Raising a lower bound a few pairs of Majorana operators at a time: 4 electrons in 4 orbitals of SiN⁺ at 3.20 Å

SiN⁺, with its nuclei 3.20 Å apart along z. We keep 4 electrons in 4 localized ROHF/cc-pVDZ orbitals of the triplet, and freeze the other 16. Filled in the mean field: 1 = πx(Si–N). Half filled: 2 = σ(Si–N), 3 = py(N). Empty: 4 = πx*(Si–N).

Let a_p and b_p remove an up and a down electron from orbital p, and E_pq = a_p†a_q + b_p†b_q. Then H = Σ h_pq E_pq + ½ Σ (pq|rs) (E_pq E_rs − δ_qr E_ps) is defined by these rounded integrals, with h_pq = h_qp and (pq|rs) = (qp|rs) = (rs|pq). Any others are set to zero. That can drop small repulsion integrals, apart from their mean field, which we add to h. With that and the rounding, this H is only a model of the active space. Energies are in millihartree.
h11 = −1803, h22 = −1776, h33 = −2097, h44 = −1314, h14 = 443
(11|11) = 448, (11|22) = 391, (11|33) = 497, (11|44) = 297, (22|22) = 415, (22|33) = 464, (22|44) = 281, (33|33) = 706, (33|44) = 281, (44|44) = 318
(12|12) = 19, (13|13) = 25, (14|14) = 138, (23|23) = 23, (24|24) = 10, (34|34) = 9
(11|14) = −145, (22|14) = −105, (33|14) = −204, (44|14) = 8
(12|24) = −7, (13|34) = −15

Number the spin orbitals so that c_p = a_p and c_(p+4) = b_p. Take the Majorana operators x_j = c_j† + c_j and w_j = c_j† − c_j, the second without its usual factor of i, to keep everything real. They all anticommute, and x_j† = x_j, w_j† = −w_j, x_j² = 1 and w_j² = −1. The occupation of spin orbital j is (1 − x_j w_j)/2. Then H is this sum:
−4419.25 + 242.5 x1w1 − 38.25 x1w4 + 38.25 w1x4 + 229.25 x2w2 + 265.25 x3w3 + 187.25 x4w4 + 242.5 x5w5 − 38.25 x5w8 + 38.25 w5x8 + 229.25 x6w6 + 265.25 x7w7 + 187.25 x8w8 + 93 x1w1x2w2 + 118 x1w1x3w3 + 39.75 x1w1x4w4 + 112 x1w1x5w5 − 36.25 x1w1x5w8 + 36.25 x1w1w5x8 + 97.75 x1w1x6w6 + 124.25 x1w1x7w7 + 74.25 x1w1x8w8 − 24.5 x1x2w2w4 + 4.75 x1w2x5w6 − 4.75 x1w2w5x6 − 1.75 x1w2x6w8 + 1.75 x1w2w6x8 − 47.25 x1x3w3w4 + 6.25 x1w3x5w7 − 6.25 x1w3w5x7 − 3.75 x1w3x7w8 + 3.75 x1w3w7x8 − 36.25 x1w4x5w5 + 34.5 x1w4x5w8 − 34.5 x1w4w5x8 − 26.25 x1w4x6w6 − 51 x1w4x7w7 + 2 x1w4x8w8 + 24.5 w1x2w2x4 − 4.75 w1x2x5w6 + 4.75 w1x2w5x6 + 1.75 w1x2x6w8 − 1.75 w1x2w6x8 + 47.25 w1x3w3x4 − 6.25 w1x3x5w7 + 6.25 w1x3w5x7 + 3.75 w1x3x7w8 − 3.75 w1x3w7x8 + 36.25 w1x4x5w5 − 34.5 w1x4x5w8 + 34.5 w1x4w5x8 + 26.25 w1x4x6w6 + 51 w1x4x7w7 − 2 w1x4x8w8 + 110.25 x2w2x3w3 + 67.75 x2w2x4w4 + 97.75 x2w2x5w5 − 26.25 x2w2x5w8 + 26.25 x2w2w5x8 + 103.75 x2w2x6w6 + 116 x2w2x7w7 + 70.25 x2w2x8w8 + 5.75 x2w3x6w7 − 5.75 x2w3w6x7 − 1.75 x2w4x5w6 + 1.75 x2w4w5x6 + 2.5 x2w4x6w8 − 2.5 x2w4w6x8 − 5.75 w2x3x6w7 + 5.75 w2x3w6x7 + 1.75 w2x4x5w6 − 1.75 w2x4w5x6 − 2.5 w2x4x6w8 + 2.5 w2x4w6x8 + 68 x3w3x4w4 + 124.25 x3w3x5w5 − 51 x3w3x5w8 + 51 x3w3w5x8 + 116 x3w3x6w6 + 176.5 x3w3x7w7 + 70.25 x3w3x8w8 − 3.75 x3w4x5w7 + 3.75 x3w4w5x7 + 2.25 x3w4x7w8 − 2.25 x3w4w7x8 + 3.75 w3x4x5w7 − 3.75 w3x4w5x7 − 2.25 w3x4x7w8 + 2.25 w3x4w7x8 + 74.25 x4w4x5w5 + 2 x4w4x5w8 − 2 x4w4w5x8 + 70.25 x4w4x6w6 + 70.25 x4w4x7w7 + 79.5 x4w4x8w8 + 93 x5w5x6w6 + 118 x5w5x7w7 + 39.75 x5w5x8w8 − 24.5 x5x6w6w8 − 47.25 x5x7w7w8 + 24.5 w5x6w6x8 + 47.25 w5x7w7x8 + 110.25 x6w6x7w7 + 67.75 x6w6x8w8 + 68 x7w7x8w8

E₀ is the lowest energy of this finite-basis H for N↑ = 3 up and N↓ = 1 down electrons. ⟨H⟩ is linear in the moments, the expectation values of products of Majorana operators. As H is real, we can take the state to be real. Then products that are minus their own adjoint have moment zero, and so do those that change N↑ by an odd number. Minimizing ⟨H⟩ over all values of the moments that meet a chosen set of necessary conditions is a semidefinite program, and gives a lower bound (the moment or sum-of-squares hierarchy, or bootstrap).

The conditions that we impose are:
- Box bounds: every moment is within ±1.
- The square O†O has ⟨O†O⟩ ≥ 0 for every real combination O of the operators in a chosen basis, so that their moment matrix ⟨A†B⟩ is positive semidefinite. The basis can hold 1 and any product of two Majorana operators. The matrix has two blocks: mixed, for those that change N↑ by one, and same-spin, for the others. A moment enters the program when it first appears in H or in a condition, so a larger basis can bring new unknowns. So we test a candidate on the known part of its matrix, leaving out the operators whose products with it are new moments.
- Sum rules: ⟨(2N↑ − 6)P⟩ = ⟨(2N↓ − 2)P⟩ = 0 for every operator P that the basis can hold, where 2N↑ = 4 − x1w1 − x2w2 − x3w3 − x4w4 and 2N↓ = 4 − x5w5 − x6w6 − x7w7 − x8w8.

This H is small enough to diagonalize, so we do that first. To make a trial state, we take the main kets of the exact lowest state, and optimize and round their amplitudes. This trial state, which we don't normalize, gives an upper bound. Its kets give the occupations of the spin orbitals, whose creators stand in that order.
ψ = 10|01111000⟩ − 10|10110100⟩ + 10|11010010⟩ − 10|11100001⟩
Its energy is U ≈ −5003.000. By the gap we mean U minus the lower bound, and by a gain or loss a rise or fall of the lower bound. We also use E₀ to judge our progress and decide when to stop.

We start with these operators in the basis:
Block same-spin: 1, x1w1, x1x2, x1w2, x1x3, x1w3, x1x4, x1w4, w1x2, w1w2, w1x3, w1w3, w1x4, w1w4, x2w2, x2x3, x2w3, x2x4, x2w4, w2x3, w2w3, w2x4, w2w4, x3w3, x3x4, x3w4, w3x4, w3w4, x4w4
The bound is then −5678.

At each step we look for single operators or small groups that would rule out the current minimizer, and shortlist them, mainly by cheap estimates that use ψ. We try each candidate by solving again, and keep the one that raises the bound most per operator. Those that we show or work through are picked afterwards: the winner, and a sample that favours large gains and violations. Choices are made before rounding, and ties or very near ties are broken arbitrarily. Gains, losses and computed bounds follow from the rounded gaps, so a very small gain or loss shows as zero. Moments, matrix entries, weights and other diagnostics are each rounded from unrounded values, so they can disagree in the last digits, or show as zero when small. Numbers are computed in floating point unless they are called proved. Proved bounds are rounded outwards, and the windows between them come from the printed numbers. By the minimizer we mean the optimal moments, taken near their analytic centre if they aren't unique.

The dual solution is a certificate: it writes ⟨H⟩ as the bound plus nonnegative terms, such as weighted squares. A term's slack is its value in ψ, so the slacks add up to the gap and show where the bound, or ψ, falls short. In a tight certificate, an operator's square can therefore have a large weight only if the operator nearly annihilates ψ. A certificate's split into squares isn't unique, so squares that we quote in different places can come from different splits.

Step 1. The gap is 675. We try 22 candidates, and show 14.
(a) The minimizer has ⟨x5w8⟩ = 1 (0.00 in ψ; coefficient −38.25 in ⟨H⟩, counting every term with this moment), ⟨w5x8⟩ = −1 (0.00 in ψ; coefficient 38.25 in ⟨H⟩), ⟨x5w5x8w8⟩ = 1 (0.00 in ψ) and ⟨x8w8⟩ = 1. For O = x5w8 − w5x8 + 0.5 x8w8 − 1.2,
⟨O†O⟩ = 3.69 − 2⟨x5w5x8w8⟩ − 2.4⟨x5w8⟩ + 2.4⟨w5x8⟩ − 1.2⟨x8w8⟩ = 3.69 − 2.00 − 2.40 − 2.40 − 1.20 = −4.31, against 3.1 in ψ.
Adding x5w8, w5x8 and x8w8 would bring in 20 new moments, and constrain ⟨x4w4x5w8⟩, ⟨x4w4w5x8⟩, ⟨x1w4x8w8⟩, ⟨w1x4x8w8⟩ and 17 more, whose box-bound terms have slack 41 + 41 + 28 + 28 + 199 = 337. They gain 398, and separately they gain 116, 116 and 122.
(b) The minimizer has ⟨x5x7w7w8⟩ = 1 (0.00 in ψ; coefficient −47.25 in ⟨H⟩) and ⟨x7w7x8w8⟩ = 1 (0.00 in ψ). For O = x7w7 − 0.7 x5w8 − 0.7 x8w8,
⟨O†O⟩ = 1.98 − 1.4⟨x5x7w7w8⟩ − 1.4⟨x7w7x8w8⟩ = 1.98 − 1.40 − 1.40 = −0.82, against 2.0 in ψ.
Adding x5w8, x7w7 and x8w8 would bring in 10 new moments, and constrain ⟨x4w4x5w8⟩, ⟨x1w4x8w8⟩, ⟨w1x4x8w8⟩, ⟨x5x7w7w8⟩ and 14 more, whose box-bound terms have slack 41 + 28 + 28 + 25 + 187 = 309. They gain 358, and separately they gain 116, 43 and 122.
Gains from other candidates: x5w5 → 9; x5w8 → 116; x5w8 and w5x8 → 236; x5w8, w5x8 and x7w7 → 349; w5x7 → 20; w5x8 → 116; w5x8, x7w7 and x8w8 → 358; w6x7 → 11; w6x8 → 6; w7x8 → 12; x8w8 → 122; x4x8, x4w8 and w4x8 → 21.
We keep x5w8, w5x8 and x8w8. The new certificate has x5w8 in the square of x4w4 + 0.95 x8w8 + 0.94 x5w8 + 0.9 x1w4 − 1.12 + …, with weight 20, and its cross terms with x5w8 supply all of the coefficient 34.5 of ⟨x1w4x5w8⟩ in ⟨H⟩.

Step 2. The gap is 276.5. We try 21 candidates, and show 10.
Terms with most slack, taking at most one from each block: the square of x8w8 + 0.89 x4w4 + 0.87 x1w4 − 1.31 + … with weight 22 has 32; 22(1 − ⟨x4w4x7w7⟩) has 22; 15(1 − ⟨x1w4x7w7⟩) has 15.
(a) The minimizer has ⟨x5w5x8w8⟩ = −1 (0.00 in ψ), ⟨x5w5⟩ = 0 and ⟨x8w8⟩ = 0.72. For O = w5x8 + 0.8 x5w8 − 0.6 w5w8,
⟨O†O⟩ = 2 + 1.6⟨x5w5x8w8⟩ − 1.2⟨x8w8⟩ − 0.96⟨x5w5⟩ = 2.00 − 1.60 − 0.86 + 0.00 = −0.46, against 0.92 in ψ.
Adding w5w8 would bring in 12 new moments. It gains 3.5.
(b) The minimizer has ⟨w1x3x7w8⟩ = −1 (0.00 in ψ; coefficient 3.75 in ⟨H⟩) and ⟨x3w3⟩ = −1 (−0.50 in ψ). For O = x3w8 − 0.7 w1x7 + 0.7 w3w8,
⟨O†O⟩ = 1.98 + 1.4⟨w1x3x7w8⟩ + 1.4⟨x3w3⟩ = 1.98 − 1.40 − 1.40 = −0.82, against 1.3 in ψ.
Adding w1x7, x3w8 and w3w8 would constrain ⟨w1x3x7w8⟩ and ⟨x3w3⟩, whose box-bound terms have slack 4 + 0 = 4. They gain 2.5.
Gains from other candidates: x5w6, w5x6 and x6w8 → 34.3; x5w6 and x6w8 → 16.6; x6w6 → 66.3; x6w7 → 6.7; w6x7 → 6.7; w6x8 → 4.2; x7w7 → 104.5; x7w8 → 8.1.
We keep x7w7. To see why x7w7 and x3w3 go together, note that x7w7|01111000⟩ = −x3w3|01111000⟩. So this ket of ψ is annihilated by x7w7 + x3w3. Its square averages to 0 in ψ, against 1.0 for x7w7 alone. The new certificate has x7w7 in the square of x7w7 + 0.91 x3w3 − 0.59 x5w8 + 0.74 + …, with weight 19, and its cross terms with x7w7 supply −23 of the coefficient −47.25 of ⟨x5x7w7w8⟩ in ⟨H⟩.

In tables, O combines the new operators, and perhaps some already in the basis, so that its square has a negative average at the minimizer.

Step 3. The gap is 172.0. We try 20 candidates, and show 10.
The off-diagonal moments that lower the minimizer's energy most, relative to ψ, are ⟨x1w4x5w5⟩ = 1 (0.00 in ψ; coefficient −36.25 in ⟨H⟩), ⟨w1x4x5w5⟩ = −1 (0.00 in ψ; coefficient 36.25 in ⟨H⟩), ⟨x3w3x5w8⟩ = 0.66 (0.00 in ψ; coefficient −51 in ⟨H⟩) and ⟨x3w3w5x8⟩ = −0.66 (0.00 in ψ; coefficient 51 in ⟨H⟩).
The minimizer has ⟨x2w2x3w3⟩ = 1 (0.00 in ψ), ⟨x6w6x7w7⟩ = 1 (0.00 in ψ), ⟨x2w3x6w7⟩ = −1 (−0.50 in ψ; coefficient 5.75 in ⟨H⟩), ⟨x2w3w6x7⟩ = 1, ⟨w2x3x6w7⟩ = 1 and ⟨w2x3w6x7⟩ = −1. For O = x2w3 − w2x3 + x6w7 − w6x7,
⟨O†O⟩ = 4 − 2⟨x2w2x3w3⟩ + 2⟨x2w3x6w7⟩ − 2⟨x2w3w6x7⟩ − 2⟨w2x3x6w7⟩ + 2⟨w2x3w6x7⟩ − 2⟨x6w6x7w7⟩ = 4.00 (diagonal) − 12.00 (cross terms) = −8.00, against 0 in ψ.
Adding x6w7 and w6x7 would bring in 24 new moments, and constrain ⟨x2w3x6w7⟩, ⟨x2w3w6x7⟩, ⟨w2x3x6w7⟩, ⟨w2x3w6x7⟩ and ⟨x6w6x7w7⟩, whose box-bound terms have slack 3 + 3 + 3 + 3 + 3 = 15. They gain 23.0, and separately they gain 10.3 and 10.3.
Other candidates:
add | O | ⟨O†O⟩ | in ψ | gain
x5w5 | x5w5 − 0.7 x1w4 + 0.7 x7w7 + 0.6 x1w1 | −2.3 | 1.1 | 32.0
x5w7 | x5w7 − 0.8 w1x3 + 0.7 w3x4 + 0.6 x1w3 | −2.8 | 1.1 | 16.1
x5w7, x7w8, w7x8 | x1w3 − x3w4 − x7w8 + 0.9 w7x8 + 0.7 x5w7 | −10 | 1.7 | 40.3
w5x7 | w5x7 + 0.8 w1x3 − 0.7 w3x4 − 0.6 x1w3 | −2.8 | 1.1 | 16.1
w5x7, x7w8, w7x8 | x1w3 − x3w4 + w7x8 − 0.9 x7w8 − 0.7 w5x7 | −10 | 1.7 | 40.3
x6w6 | w5x8 − 0.9 x6w6 + 0.7 w1x4 + 0.6 x1w1 | −1.6 | 2.0 | 32.0
x6w8 | x6w8 + 0.8 w1x2 − 0.7 w2x4 − 0.6 x1w2 | −2.8 | 1.8 | 7.3
w7x8 | w7x8 − 0.8 w1x3 + 0.7 w3x4 + 0.6 x1w3 | −2.8 | 1.8 | 10.2
w1x7, x3w8, w3w8 | x3w8 − 0.7 w1x7 + 0.7 w3w8 | −0.82 | 1.3 | 3.2
We keep x5w5.

Step 4. The gap is 140.0. We try 18 candidates.
As a check, we then solve for each operator not yet in block same-spin, with these gains: x5x6 → 0.0; x5w6 → 10.4; x5x7 → 0.0; x5w7 → 15.4; x5x8 → 8.8; w5x6 → 10.4; w5w6 → 0.0; w5x7 → 15.4; w5w7 → 0.0; w5w8 → 8.8; x6w6 → 0.0; x6x7 → 0.0; x6w7 → 10.1; x6x8 → 0.0; x6w8 → 7.3; w6x7 → 10.1; w6w7 → 0.0; w6x8 → 7.3; w6w8 → 0.0; x7x8 → 0.0; x7w8 → 9.7; w7x8 → 9.7; w7w8 → 0.0.
The best of these is also the best of our candidates. We keep x5w7.

Step 5. The gap is 124.6. We try 20 candidates, and show 8.
Terms with most slack: the square of x4w4 + 0.89 x1w4 − 0.89 w1x4 − 0.77 + … with weight 24 has 32.
Off the diagonal, the energy is lowered most by ⟨x3w3x5w8⟩ = 0.70 (0.00 in ψ; coefficient −51 in ⟨H⟩), ⟨x3w3w5x8⟩ = −0.70 (0.00 in ψ; coefficient 51 in ⟨H⟩) and ⟨x1w4x7w7⟩ = 0.44 (0.00 in ψ; coefficient −51 in ⟨H⟩).
The minimizer has ⟨w2x4w5x6⟩ = 1 (0.00 in ψ; coefficient −1.75 in ⟨H⟩), ⟨w1x2w5x6⟩ = −1 (−0.50 in ψ; coefficient 4.75 in ⟨H⟩), ⟨w1x2w2x4⟩ = 0.56 (0.00 in ψ; coefficient 24.5 in ⟨H⟩), ⟨x1w1x2w2⟩ = 0.43 and ⟨x1w2w5x6⟩ = 1. For O = w5x6 + 0.8 w1x2 − 0.7 w2x4 − 0.6 x1w2,
⟨O†O⟩ = 2.49 + 1.6⟨w1x2w5x6⟩ − 1.4⟨w2x4w5x6⟩ − 1.2⟨x1w2w5x6⟩ − 1.12⟨w1x2w2x4⟩ − 0.96⟨x1w1x2w2⟩ = 2.49 − 1.60 − 1.40 − 1.20 − 0.63 − 0.41 = −2.75, against 1.1 in ψ.
Adding w5x6 would bring in 8 new moments, and constrain ⟨x1w2w5x6⟩, ⟨w1x2w5x6⟩, ⟨x2w4w5x6⟩ and ⟨w2x4w5x6⟩, whose box-bound terms have slack 2 + 2 + 2 + 2 = 8. It gains 10.9.
Other candidates:
add | O | ⟨O†O⟩ | in ψ | gain
x5w6 | x5w6 − 0.8 w1x2 + 0.7 w2x4 + 0.6 x1w2 | −2.8 | 1.1 | 10.9
x5x7 | x5w7 + 0.7 x1w3 − 0.7 x5x7 − 0.6 x3w4 − 0.5 w1x3 | −0.35 | 0.69 | 1.9
w5x7 | w5x7 − 0.9 x1w3 + 0.9 x3w4 | −1.9 | 1.7 | 14.0
w5x7, x7w8, w7x8 | x1w3 − x3w4 + 0.9 w7x8 − 0.8 w5x7 − 0.8 x7w8 | −8.7 | 1.6 | 39.5
x7w8 | x7w8 + 0.8 w1x3 − 0.7 w3x4 − 0.6 x1w3 | −2.6 | 1.8 | 12.9
w7x8 | w7x8 − 0.8 w1x3 + 0.7 w3x4 + 0.6 x1w3 | −2.6 | 1.8 | 11.0
x1x7, w3w5, w3w8 | x1x7 + 0.7 w3w5 − 0.7 w3w8 | −0.82 | 1.3 | 2.7
We keep w5x7.

Step 6. The gap is 110.6. We try 20 candidates, and show 10.
add | O | ⟨O†O⟩ | in ψ | gain
x5w6 | x5w6 − 0.8 w1x2 + 0.7 w2x4 + 0.6 x1w2 | −2.7 | 1.1 | 11.0
w5x6 | w5x6 + 0.8 w1x2 − 0.7 w2x4 − 0.6 x1w2 | −2.7 | 1.1 | 11.0
w5x6, x6w8, w6x8 | x1w2 − x2w4 + w6x8 − 0.9 x6w8 − 0.8 w5x6 | −10 | 1.8 | 27.6
w5w7 | w5x7 − 0.7 x1w3 − 0.7 w5w7 + 0.5 w1x3 + 0.5 x3w4 | −0.25 | 0.58 | 1.9
x6w7 | x6w7 + 0.9 x2w3 − 0.9 w2x3 | −2.3 | 0.82 | 9.2
x6w7, w6x7 | x2w3 − w2x3 + x6w7 − w6x7 | −7.1 | 0 | 21.1
x7w8 | x7w8 + 0.7 w1x3 − 0.7 w3x4 − 0.6 x1w3 | −2.3 | 1.6 | 12.3
x7w8, w7x8 | x1w3 − x3w4 − x7w8 + w7x8 | −6.0 | 2.0 | 25.5
w7x8 | w7x8 + 0.7 x1w3 − 0.7 x3w4 − 0.6 w1x3 | −2.3 | 1.6 | 12.3
w1x7, x3w8, w3w8 | x3w8 − 0.8 w1x7 + 0.6 w3w8 | −0.55 | 1.4 | 1.3
We keep x7w8 and w7x8. The new certificate has x7w8 in the square of x1w3 − w1x3 + 0.68 x5w7 − 0.41 x7w8 + …, with weight 4.6, and its cross terms with x7w8 supply all of the coefficient −3.75 of ⟨x1w3x7w8⟩ in ⟨H⟩.

Step 7. The gap is 85.1. We try 18 candidates, and show 10.
Terms with most slack: the square of x4w4 + 0.89 x1w4 − 0.89 w1x4 + 0.78 x8w8 + … with weight 21 has 28.
Off the diagonal, the energy is lowered most by ⟨x3w3x5w8⟩ = 0.60 (0.00 in ψ; coefficient −51 in ⟨H⟩), ⟨x3w3w5x8⟩ = −0.60 (0.00 in ψ; coefficient 51 in ⟨H⟩), ⟨x1w4⟩ = 0.48 (0.00 in ψ; coefficient −38.25 in ⟨H⟩) and ⟨w1x4⟩ = −0.48 (0.00 in ψ; coefficient 38.25 in ⟨H⟩).
add | O | ⟨O†O⟩ | in ψ | gain
x5w6 | x5w6 + 0.8 x1w2 − 0.7 x2w4 − 0.6 w1x2 | −2.7 | 1.1 | 11.0
x5w6, x6w8 | x1w2 − x2w4 + x5w6 − x6w8 | −6.2 | 2.0 | 18.5
w5x6, x6w8, w6x8 | x1w2 − x2w4 + w6x8 − 0.9 x6w8 − 0.8 w5x6 | −10 | 1.8 | 27.5
x6w7 | x6w7 + 0.9 x2w3 − 0.9 w2x3 | −2.3 | 0.82 | 9.2
x6w7, w6x7 | x2w3 − w2x3 + x6w7 − w6x7 | −7.0 | 0 | 20.9
x6w8 | x6w8 − 0.8 x1w2 + 0.7 x2w4 + 0.6 w1x2 | −2.7 | 1.8 | 7.7
w6x7 | w6x7 − 0.9 x2w3 + 0.9 w2x3 | −2.3 | 0.82 | 9.2
w6x8 | w6x8 + 0.8 x1w2 − 0.7 x2w4 − 0.6 w1x2 | −2.7 | 1.8 | 7.7
x7x8 | w5x7 − x7x8 + 0.7 x7w8 + 0.6 w1x3 − 0.5 x1w3 − 0.5 w3x4 | −0.29 | 1.2 | 0.7
x2w6, w2w6, w4x5 | x2w6 + 0.7 w2w6 − 0.7 w4x5 | −0.82 | 1.3 | 1.7
We keep x5w6. The new certificate has x5w6 in the square of x1w2 − w1x2 + 0.71 x5w6 + 0.66 x1x2 + …, with weight 3.3, and its cross terms with x5w6 supply all of the coefficient 4.75 of ⟨x1w2x5w6⟩ in ⟨H⟩.

Step 8. The gap is 74.1. We try 17 candidates, and show 6.
add | O | ⟨O†O⟩ | in ψ | gain
x5x8 | x5w8 + 0.9 x1w4 − 0.9 x5x8 + 0.6 x4w4 − 0.5 w5x8 | −0.85 | 1.4 | 7.4
w5x6 | w5x6 − 0.8 x1w2 + 0.7 x2w4 + 0.6 w1x2 | −2.6 | 1.1 | 9.9
w5x6, w6x8 | x1w2 − x2w4 − w5x6 + w6x8 | −6.1 | 2.0 | 16.7
x6w8 | x6w8 − 0.8 x1w2 + 0.7 x2w4 + 0.6 w1x2 | −2.6 | 1.8 | 7.5
x6w8, w6x8 | x6w8 − w6x8 − 0.9 x1w2 + 0.9 x2w4 | −5.8 | 1.8 | 16.5
x1x6, w2w5, w2w8 | x1x6 + 0.7 w2w5 − 0.7 w2w8 | −0.82 | 1.3 | 1.5
We keep w5x6. The new certificate has w5x6 in the square of x1w2 − w1x2 + 0.51 x5w6 − 0.51 w5x6 + …, with weight 4.6, and its cross terms with w5x6 supply all of the coefficient 4.75 of ⟨w1x2w5x6⟩ in ⟨H⟩.

Step 9. The gap is 64.2. We try 17 candidates, and show 7.
add | O | ⟨O†O⟩ | in ψ | gain
x5x8 | x5w8 − 0.9 w1x4 − 0.9 x5x8 + 0.6 x4w4 − 0.6 w5x8 | −1.0 | 1.5 | 8.9
x6w7, w6x7 | x2w3 − w2x3 + x6w7 − w6x7 | −6.9 | 0 | 18.5
x6w8 | x6w8 + 0.7 w1x2 − 0.7 w2x4 − 0.6 x1w2 | −2.3 | 1.6 | 6.8
x6w8, w6x8 | x6w8 − w6x8 − 0.9 x1w2 + 0.9 x2w4 | −5.8 | 1.8 | 16.8
w6x7 | w6x7 − 0.9 x2w3 + 0.9 w2x3 | −2.1 | 0.82 | 6.7
w6x8 | w6x8 − 0.7 w1x2 + 0.7 w2x4 + 0.6 x1w2 | −2.3 | 1.6 | 6.8
w1w6, x2x8, w4w6 | x2x8 − 0.7 w1w6 + 0.7 w4w6 | −0.82 | 1.3 | 1.2
We keep x6w7 and w6x7.

Step 10. The gap is 45.7. We try 17 candidates, and show 7.
Off the diagonal, the energy is lowered most by ⟨x3w3x5w8⟩ = 0.42 (0.00 in ψ; coefficient −51 in ⟨H⟩), ⟨x3w3w5x8⟩ = −0.42 (0.00 in ψ; coefficient 51 in ⟨H⟩), ⟨x1w4⟩ = 0.35 (0.00 in ψ; coefficient −38.25 in ⟨H⟩) and ⟨w1x4⟩ = −0.35 (0.00 in ψ; coefficient 38.25 in ⟨H⟩).
add | O | ⟨O†O⟩ | in ψ | gain
w5w8 | w5x8 − 0.8 w5w8 − 0.5 x1w4 − 0.4 x4w4 | −0.38 | 0.75 | 6.5
x6w8 | x6w8 − 0.7 x1w2 + 0.6 w1x2 + 0.6 x2w4 | −2.1 | 1.6 | 6.2
x6w8, w6x8 | x6w8 − w6x8 − 0.9 x1w2 + 0.9 x2w4 | −5.7 | 1.8 | 16.3
w6x8 | w6x8 + 0.7 x1w2 − 0.6 w1x2 − 0.6 x2w4 | −2.1 | 1.6 | 6.2
x2x6, w4x8, w4w8 | w4w8 + 0.7 x2x6 − 0.7 w4x8 | −0.69 | 0.58 | 1.4
x2x8, x2w8, w4x6 | x2w8 − 0.7 x2x8 + 0.7 w4x6 | −0.69 | 0.58 | 1.4
x2x8, x2w8, w4w6 | x2x8 − 0.7 x2w8 + 0.7 w4w6 | −0.69 | 0.58 | 1.4
We keep x6w8 and w6x8.

If a square averages to −v at the minimizer, forcing it up to zero should raise the bound by about kv²/2, where k is its stiffness. A new operator often gains more than that, since it allows other squares too. One extra solve gives the stiffness of every square: 1/k = gᵀ(∇²Φ)⁻¹g, where g is the gradient of that average with respect to the independent moments, and Φ = −μ Σ log det is the interior-point solver's barrier, summed over the blocks and scalar inequalities, at the central path's point with μ = gap/200. These estimates can be a poor guide, so we leave them out at steps where box bounds account for much of the gap.

Step 11. The gap is 29.41. We try 17 candidates, and show 7.
Terms with most slack: the square of x4w4 + 0.9 x1w4 − 0.9 w1x4 + 0.87 x8w8 + … with weight 20 has 23.
(a) The minimizer has ⟨x8w8⟩ = 0.92 (0.50 in ψ), ⟨x4w4x5w8⟩ = −0.43 (0.00 in ψ; coefficient 2 in ⟨H⟩) and ⟨x1w4x5w8⟩ = −0.59. For O = x5w8 − 0.8 x5x8 + 0.5 x1w4 + 0.4 x4w4,
⟨O†O⟩ = 2.05 − 1.6⟨x8w8⟩ + ⟨x1w4x5w8⟩ + 0.8⟨x4w4x5w8⟩ = 2.05 − 1.47 − 0.59 − 0.34 = −0.35, against 0.75 in ψ.
Adding x5x8 would bring in 12 new moments, and give the enlarged matrix the lowest eigenvalue −0.38, whose eigenvector's square has stiffness 100, which suggests a gain of 7.2. It gains 5.31.
(b) The minimizer has ⟨x1w4w5x8⟩ = 0.59. For O = w4x8 − 0.8 w4w8 + 0.5 x1w5,
⟨O†O⟩ = 1.89 − 1.6⟨x8w8⟩ − ⟨x1w4w5x8⟩ = 1.890 − 1.472 − 0.590 = −0.172, against 0.59 in ψ.
Adding x1w5, w4x8 and w4w8 would give eigenvalue −0.094 and stiffness 34, so we expect 0.15. They gain 0.00.
Gains from other candidates: x5x7 → 0.54; w5w8 → 5.31; w6w8 → 0.20; x7x8 → 0.44; w7w8 → 0.44.
We keep x5x8.

With 16 operators added, the bound is −5027.10 and the gap is 24.10. We stop here, after trying two more steps and undoing them, because they gain little per operator. The first one's best candidate, w5w8, would gain only 0.25. Adding many operators at once and pruning them gives no better small group.

Gains from completing one block: same-spin → 0.57; mixed → 24.10.
Putting every allowed operator into the basis would leave a gap of 0.000.

To see which of the first 10 choices still matter, we take each out of the final basis in turn:
operators | gain when added | loss if removed now
x5w8, w5x8, x8w8 | 398 | 413
x7w7 | 104.5 | 123.7
x5w5 | 32.0 | 25.4
x5w7 | 15.4 | 19.0
w5x7 | 14.0 | 19.2
x7w8, w7x8 | 25.5 | 24.7
x5w6 | 11.0 | 12.9
w5x6 | 9.9 | 13.1
x6w7, w6x7 | 18.5 | 16.4
x6w8, w6x8 | 16.3 | 15.1

A cheaper search takes the candidate with the highest score per operator at each step, without trying the others. Let −v be the lowest eigenvalue that the candidate's block would have at the minimizer, and s the average in ψ of that eigenvector's square. From the same start, each score picks up to 13 operators, and stops sooner if it finds no candidate that fits. These are its picks, and the gap after each:
By the violation v: x5w8 → 559; x8w8 → 414; x6w6 → 337; w5x8 → 210.2; x7w7 → 140.0; x5w6 → 129.6; x6w8 → 121.5; w6x8 → 113.3; w5x6 → 103.8; x5w7 → 87.5; x7w8 → 75.5; w7x8 → 63.2; w5x7 → 47.4.
By the relative violation v/(v + s): x8w8 → 553; x6w6 → 491; x5w7 → 473; w7x8 → 462; x5w8 → 311; w5x8 → 188.0; x5w5 → 113.6; x7w8 → 99.6; w5x7 → 85.1; x5w6 → 74.1; x6w8 → 66.6; w6x8 → 57.6; w5x6 → 47.4.
By their product v²/(v + s): x8w8 → 553; x5w8 → 414; x6w6 → 337; w5x8 → 210.2; x5w5 → 140.0; x5w6 and x6w8 → 121.5; w6x8 → 113.3; w5x6 → 103.8; x7w8 and w7x8 → 81.0; x5w7 → 63.2; w5x7 → 47.4.
The search above left 45.7 after 13 operators.

The sum-of-squares certificate for the conditions that we chose, rounded to rational numbers and verified in exact arithmetic, proves E₀ ≥ −5027.10. These are some of its main squares:
weight | operator | slack
37 | x1w4 + 0.57 w1w4 + 0.51 x1x4 + 0.51 x4w4 + … | 9.1
37 | w1x4 − 0.55 x4w4 + 0.53 x1x4 − 0.51 x5w8 + … | 10.6
23 | x2w3 + 0.85 w2w3 + 0.85 x2x3 + 0.7 w2x3 + … | 0.03
23 | x1w2 + 0.88 x1x2 + 0.87 w1w2 + 0.76 w1x2 + … | 0.02
21 | w2x4 + 0.96 x2x4 + 0.93 w2w4 + 0.88 x2w4 + … | 0.02
21 | x3w4 + 0.95 w3w4 + 0.94 x3x4 + 0.89 w3x4 + … | 0.03

With the trial state, we have proved −5027.10 ≤ E₀ ≤ −5003.00, a window of 24.10. Our earlier diagonalization gave E₀ ≈ −5003.00, so the lower bound is off by 24.10 and the upper by 0.00.